Quenched free energy of a disordered monomer–dimer gas on a ladder

Dimers cover bonds of an infinite two-leg ladder without sharing sites. A step adds a rung, with weight u for a dimer on it, and x for each dimer from it to the next rung. Steps are independently of type A with u = 4, B with u = 2 or C with u = 6, with probabilities 1/2, 1/4 and 1/4, and x = 2 throughout. Bound γ = lim ⟨ln Z⟩/N = −βf per step.

Bounds are rounded outwards (lower ones down, upper ones up), and the gaps between them come from the printed numbers.

The state is the number of dimers that reach forward, 0, 1 or 2. From the old state (row) to the new (column), the transfer matrices are A = [5 4 4; 1 2 0; 1 0 0], B = [3 4 4; 1 2 0; 1 0 0] and C = [7 4 4; 1 2 0; 1 0 0].

By Jensen, averaging Z itself bounds γ from above: (1/2)A + (1/4)B + (1/4)C = [5 4 4; 1 2 0; 1 0 0] has the characteristic polynomial λ³ − 7λ² + 2λ + 8 and top eigenvalue 6.5033, so γ ≤ 1.8724. Multiplying each type's matrix by some c > 0 only adds ⟨ln c⟩ to γ, but can improve this annealed bound (Morita). Annealing shifts the types' frequencies to 0.500, 0.190 and 0.310, and c = (6, 8, 5) counters that. It gives [119 100 100; 25 50 0; 25 0 0]/4, with eigenvalue 39.4945, and subtracting (1/2) ln 6 + (1/4) ln 8 + (1/4) ln 5 leaves γ ≤ 1.8581. Such weights on runs of 2 and 3 steps give 1.8579393 and 1.8579390. From below, ln Z is convex in the entries' logarithms, so each entry may be replaced by its geometric mean: [4.78674 4 4; 1 2 0; 1 0 0] has eigenvalue 6.3395, and γ ≥ 1.8467.

End the product of matrices with the column e = (4, 1, 1), which doesn't change γ. A step M after the k steps W multiplies Z by a weighted mean of the ratios of WMe's components to We's, whatever came earlier. So the mean logarithms of the least and greatest ratio bound γ.
k = 0: Ae = (28, 6, 4): 4 to 7; Be = (20, 6, 4): 4 to 6; Ce = (36, 6, 4): 4 to 9. So ln 4 ≤ γ ≤ (1/2) ln 7 + (1/4) ln 6 + (1/4) ln 9, or 1.386 ≤ γ ≤ 1.971.
k = 1: AAe = (180, 40, 28): 45/7 to 7; ABe = (140, 32, 20): 5 to 16/3; ACe = (220, 48, 36): 55/7 to 9; BAe = (124, 40, 28): 31/5 to 7; BBe = (100, 32, 20): 5 to 16/3; BCe = (148, 48, 36): 37/5 to 9; CAe = (236, 40, 28): 59/9 to 7; CBe = (180, 32, 20): 5 to 16/3; CCe = (292, 48, 36): 8 to 9. So 1.843 ≤ γ ≤ 1.941.
k = 2: AAAe = (1172, 260, 180): 45/7 to 293/45; AABe = (908, 204, 140): 5 to 51/10; AACe = (1436, 316, 220): 55/7 to 359/45; ABAe = (892, 204, 124): 31/5 to 51/8; ABBe = (708, 164, 100): 5 to 41/8; ABCe = (1076, 244, 148): 37/5 to 269/35; ACAe = (1452, 316, 236): 59/9 to 33/5; ACBe = (1108, 244, 180): 5 to 61/12; ACCe = (1796, 388, 292): 97/12 to 449/55; BAAe = (812, 260, 180): 45/7 to 203/31; BABe = (628, 204, 140): 5 to 51/10; BACe = (996, 316, 220): 55/7 to 249/31; BBAe = (644, 204, 124): 31/5 to 161/25; BBBe = (508, 164, 100): 5 to 41/8; BBCe = (780, 244, 148): 37/5 to 39/5; BCAe = (980, 316, 236): 59/9 to 245/37; BCBe = (748, 244, 180): 5 to 61/12; BCCe = (1212, 388, 292): 97/12 to 303/37; CAAe = (1532, 260, 180): 45/7 to 13/2; CABe = (1188, 204, 140): 5 to 51/10; CACe = (1876, 316, 220): 55/7 to 469/59; CBAe = (1140, 204, 124): 31/5 to 51/8; CBBe = (908, 164, 100): 5 to 41/8; CBCe = (1372, 244, 148): 37/5 to 61/8; CCAe = (1924, 316, 236): 59/9 to 481/73; CCBe = (1468, 244, 180): 5 to 61/12; CCCe = (2380, 388, 292): 97/12 to 595/73. So 1.844 ≤ γ ≤ 1.863.

Gaps are relative to the plain annealed bound's excess over the last row's midpoint, 0.0145.
k | sequences | γ ≥ | γ ≤ | gap | time
2 | 27 | 1.844 | 1.863 | 131% | <0.01 s
3 | 81 | 1.8573 | 1.8603 | 21% | <0.01 s
4 | 243 | 1.85754 | 1.85814 | 4.1% | <0.01 s
5 | 729 | 1.85790 | 1.85802 | 0.83% | <0.01 s
6 | 2,187 | 1.857925 | 1.857948 | 0.16% | <0.01 s
7 | 6,561 | 1.8579374 | 1.8579417 | 0.030% | 0.03 s
8 | 19,683 | 1.85793845 | 1.85793936 | 0.0063% | 0.1 s

The periodic chain ABCA = [1285 1132 836; 291 260 188; 177 156 116] grows at 1.8532 per step, below γ. Long pure stretches, with eigenvalues 6.5033, 5.0839 and 8.1425, give 1.8669, above γ.